The Jordan–Wigner solution of the XY model in a field on a square

Each site has a spin ½ with Pauli matrices X, Y, Z, and a string is a product of these. Enclose the lowest eigenvalue E₀ of
  (a) H = −X₁X₂ − X₂X₃ − X₃X₄ − X₁X₄ − 2Y₁Y₂ − 2Y₂Y₃ − 2Y₃Y₄ − 2Y₁Y₄ − 3Z₁ − 3Z₂ − 3Z₃ − 3Z₄
  (b) H = 2X₁X₂ + 2X₂X₃ + 2X₃X₄ + 2X₁X₄ − Y₁Y₂ − Y₂Y₃ − Y₃Y₄ − Y₁Y₄ − 2Z₁ − 2Z₂ − 2Z₃ − 2Z₄
  (c) H = −2X₁X₂ − 2X₂X₃ − 2X₃X₄ − 2X₁X₄ − 3Y₁Y₂ − 3Y₂Y₃ − 3Y₃Y₄ − 3Y₁Y₄ − Z₁ − Z₂ − Z₃ − Z₄

Bounds, including intermediate ones, are rounded outwards (lower ones down, upper ones up). Percentages come from the rounded numbers as printed.

(a) Let aⱼ = Z₁⋯Zⱼ₋₁Xⱼ and bⱼ = Z₁⋯Zⱼ₋₁Yⱼ, which all anticommute and square to 1. The parity Π = Z₁Z₂Z₃Z₄ commutes with H. Then X₁X₂ = ia₂b₁, X₂X₃ = ia₃b₂, X₃X₄ = ia₄b₃, X₁X₄ = −ia₁b₄Π, Y₁Y₂ = ia₁b₂, Y₂Y₃ = ia₂b₃, Y₃Y₄ = ia₃b₄, Y₁Y₄ = −ia₄b₁Π, Z₁ = −ia₁b₁, Z₂ = −ia₂b₂, Z₃ = −ia₃b₃, Z₄ = −ia₄b₄. So H = Σ Mⱼₖ iaⱼbₖ in each sector. Rotating the a's and the b's separately makes M diagonal, so the levels are Σ ±ε over its singular values ε. The level −Σε has Π = sign det M, and each change of a sign flips Π.

For Π = 1, M = [[3, −2, 0, 1], [−1, 3, −2, 0], [0, −1, 3, −2], [2, 0, −1, 3]] and MMᵀ = [[14, −9, 0, 9], [−9, 14, −9, 0], [0, −9, 14, −9], [9, 0, −9, 14]], with characteristic polynomial x⁴ − 56x³ + 852x² − 1904x + 1156 = (x² − 28x + 34)². Its roots x = ε² give
  ε² = 14 − 9√2, so 1.127 < ε < 1.128, twice
  ε² = 14 + 9√2, so 5.169 < ε < 5.17, twice
As det M = 34, no mode need be excited. The lowest level is at least −1.128 − 1.128 − 5.17 − 5.17 = −12.596 and at most −12.592.

For Π = −1, M = [[3, −2, 0, −1], [−1, 3, −2, 0], [0, −1, 3, −2], [−2, 0, −1, 3]] and MMᵀ = [[14, −9, 4, −9], [−9, 14, −9, 4], [4, −9, 14, −9], [−9, 4, −9, 14]], with characteristic polynomial x⁴ − 56x³ + 820x² − 3600x = x(x − 36)(x − 10)². Its roots x = ε² give
  ε² = 36, so ε = 6
  ε² = 10, so ε = √10, twice
  ε² = 0, so ε = 0
As det M = 0, a zero mode fixes the parity at no cost. The lowest level is −√10 − √10 − 6 = −6 − 2√10 ≈ −12.3246.

So −12.596 ≤ E₀ ≤ −12.592, and the ground state has Π = 1. The term-by-term bound, −24, is 91% deeper than this lower bound.

(b) For Π = 1, M = [[2, −1, 0, −2], [2, 2, −1, 0], [0, 2, 2, −1], [1, 0, 2, 2]] and MMᵀ = [[9, 2, 0, −2], [2, 9, 2, 0], [0, 2, 9, 2], [−2, 0, 2, 9]], with characteristic polynomial x⁴ − 36x³ + 470x² − 2628x + 5329 = (x² − 18x + 73)². Its roots x = ε² give
  ε² = 9 − 2√2, so 2.484 < ε < 2.485, twice
  ε² = 9 + 2√2, so 3.439 < ε < 3.44, twice
As det M = 73, no mode need be excited. The lowest level is at least −2.485 − 2.485 − 3.44 − 3.44 = −11.85 and at most −11.846.

For Π = −1, M = [[2, −1, 0, 2], [2, 2, −1, 0], [0, 2, 2, −1], [−1, 0, 2, 2]] and MMᵀ = [[9, 2, −4, 2], [2, 9, 2, −4], [−4, 2, 9, 2], [2, −4, 2, 9]], with characteristic polynomial x⁴ − 36x³ + 438x² − 1924x + 1521 = (x − 13)²(x − 9)(x − 1). Its roots x = ε² give
  ε² = 13, so ε = √13, twice
  ε² = 9, so ε = 3
  ε² = 1, so ε = 1
As det M = 39, the lowest mode must be excited. The lowest level is −3 − √13 − √13 + 1 = −2 − 2√13 ≈ −9.2111.

So −11.850 ≤ E₀ ≤ −11.846, and the ground state has Π = 1. The term-by-term bound, −20, is 69% deeper than this lower bound.

(c) For Π = 1, M = [[1, −3, 0, 2], [−2, 1, −3, 0], [0, −2, 1, −3], [3, 0, −2, 1]] and MMᵀ = [[14, −5, 0, 5], [−5, 14, −5, 0], [0, −5, 14, −5], [5, 0, −5, 14]], with characteristic polynomial x⁴ − 56x³ + 1076x² − 8176x + 21316 = (x² − 28x + 146)². Its roots x = ε² give
  ε² = 14 − 5√2, so 2.632 < ε < 2.633, twice
  ε² = 14 + 5√2, so 4.59 < ε < 4.591, twice
As det M = 146, no mode need be excited. The lowest level is at least −2.633 − 2.633 − 4.591 − 4.591 = −14.448 and at most −14.444.

For Π = −1, M = [[1, −3, 0, −2], [−2, 1, −3, 0], [0, −2, 1, −3], [−3, 0, −2, 1]] and MMᵀ = [[14, −5, 12, −5], [−5, 14, −5, 12], [12, −5, 14, −5], [−5, 12, −5, 14]], with characteristic polynomial x⁴ − 56x³ + 788x² − 2512x + 2304 = (x − 36)(x − 16)(x − 2)². Its roots x = ε² give
  ε² = 36, so ε = 6
  ε² = 16, so ε = 4
  ε² = 2, so ε = √2, twice
As det M = −48, no mode need be excited. The lowest level is −√2 − √2 − 4 − 6 = −10 − 2√2 ≈ −12.8284.

So −14.448 ≤ E₀ ≤ −14.444, and the ground state has Π = 1. The term-by-term bound, −24, is 66% deeper than this lower bound.